Weighted Anderson clusters for the spin-3/2 Heisenberg bond-alternating chain

Each cell n ∈ ℤ has spins aₙ and bₙ of length 3/2 (ħ = 1), and

H = Σₙ [−aₙ·bₙ + bₙ·aₙ₊₁].

Bound the ground-state energy per cell, e, by sharing each coupling among its copies in a finite cluster, equally and then optimally.

Gaps and percentage ranges come from the printed, rounded bounds, and the ranges are rounded outwards (lower ends down, upper ends up).

If the translates of K add up to H, then e is at least K's lowest level. All bounds are verified and rounded outwards. On the consecutive sites a₁, b₁, a₂, equal shares give

K = −a₁·b₁ + b₁·a₂.

For total spin 3/2, with a₁ + b₁ of length 0, 1, 2 or 3, the matrix is [[15/4, 5√3/4, 0, 0], [5√3/4, 9/4, 2√15/5, 0], [0, 2√15/5, −3/4, 3√35/20], [0, 0, 3√35/20, −21/4]]. The sectors of K begin at −√3 ≈ −1.732 for total spin ½ (2 multiplets), −5.4312 for 3/2 (4), −4.359 for 5/2 (3), −3√3/2 ≈ −2.598 for 7/2 (2) and 0 for 9/2 (1). The lowest is a root of 16λ⁴ − 504λ² + 945. So e ≥ −5.432.

On the consecutive sites a₁, b₁, a₂, b₂, a₃ (written a₁…a₃), equal shares give

K = −(1/2) (a₁·b₁ + a₂·b₂) + (1/2) (b₁·a₂ + b₂·a₃).

The lowest sectors of K begin at −4.805 for total spin ½ (20 multiplets), −5.3103 for 3/2 (34), −4.947 for 5/2 (36) and −4.392 for 7/2 (30). So e ≥ −5.311.

The lowest multiplet has ⟨a₁·b₁⟩ = 2.15 and ⟨a₂·b₂⟩ = 1.97; ⟨b₁·a₂⟩ = −3.13 and ⟨b₂·a₃⟩ = −3.37. To first order, moving part of a positive coupling to a copy with a higher mean, or of a negative coupling to a copy with a lower mean, raises the level. Optimizing and rounding gives

K = −0.4 a₁·b₁ − 0.6 a₂·b₂ + 0.7 b₁·a₂ + 0.3 b₂·a₃.

The lowest sectors of K begin at −4.945 for total spin ½, −5.275 for 3/2, −4.932 for 5/2 and −4.416 for 7/2. So e ≥ −5.275. This cluster's −5.274 in the table below uses the shares before rounding.

Matrix-product states of bond dimension χ give e ≤ −4.958 (χ = 2), −5.116 (χ = 4), −5.140 (χ = 8), −5.149 (χ = 16), −5.151 (χ = 32) and −5.152 (χ = 48). For 6 of the 10 clusters tried, picked by their results, the table has the lower bound with equal shares, that level's total spin, and the bound with optimized shares. A gap is the distance to −5.152 as a fraction of |e| ≈ 5.152.

cluster | spins | states | equal shares | total spin | gap | optimized | gap | time
a₁b₁a₂ | 3 | 64 | −5.432 | 3/2 | 5.4% | −5.432 | 5.4% | 0.01 s
a₁…b₂ | 4 | 256 | −5.432 | 0 | 5.4% | −5.432 | 5.4% | 0.01 s
a₁…a₃ | 5 | 1024 | −5.311 | 3/2 | 3.1% | −5.274 | 2.4% | 0.04 s
a₁…b₃ | 6 | 4096 | −5.246 | 3 | 1.8% | −5.227 | 1.5% | 0.04 s
b₁…a₄ | 6 | 4096 | −5.32501 | 0 | 3.4% | −5.274 | 2.4% | 0.1 s
a₁…a₄ | 7 | 16384 | −5.263 | 3/2 | 2.2% | −5.215 | 1.2% | 0.3 s

So −5.215 ≤ e ≤ −5.152. The lower bound comes from the row a₁…a₄, whose shares are listed below. The cluster b₁…a₄, which cuts a₁·b₁ on the left and a₄·b₄ on the right, leaves an optimized gap of 0.122, which is 1.6 times the 0.075 of a₁…b₃, which cuts b₀·a₁ on the left and b₃·a₄ on the right. On a₁…b₃ optimizing gains 0.019. With the rest kept equal, reweighting aₙ·bₙ alone recovers over 99.9% of the unrounded gain; bₙ·aₙ₊₁ alone, under 0.1%.

On a₁…a₄, the rounded shares below, listed from left to right, prove e ≥ −5.215. At the optimum, some state of the lowest level gives all copies of a term one mean. The means are uncertified.

term | copies' means at equal shares | new shares | common mean at the optimum | trial state
aₙ·bₙ | 2.16, 2.01, 1.96 | −0.19, −0.51, −0.3 | 2.034 | 2.003
bₙ·aₙ₊₁ | −3.12, −3.14, −3.39 | 0.41, 0.5, 0.09 | −3.181 | −3.149

The classical energy is −4.5, so fluctuations deepen it by 14.4 to 15.9%. Linear spin-wave theory gives −5.0687, above [−5.215, −5.152].

With coupling J on bₙ·aₙ₊₁, the cluster a₁…a₃ has these rounded best shares. The upper bounds use χ ≤ 16.

J | equal-share bound | shares of aₙ·bₙ | bₙ·aₙ₊₁ | e ≥ | e ≤
0.25 | −2.969 | −0.34, −0.66 | 0.16, 0.09 | −2.961 | −2.913
0.5 | −3.725 | −0.35, −0.65 | 0.35, 0.15 | −3.708 | −3.626
1.5 | −6.963 | −0.4, −0.6 | 1.1, 0.4 | −6.911 | −6.764
2 | −8.663 | −0.4, −0.6 | 1.4, 0.6 | −8.596 | −8.445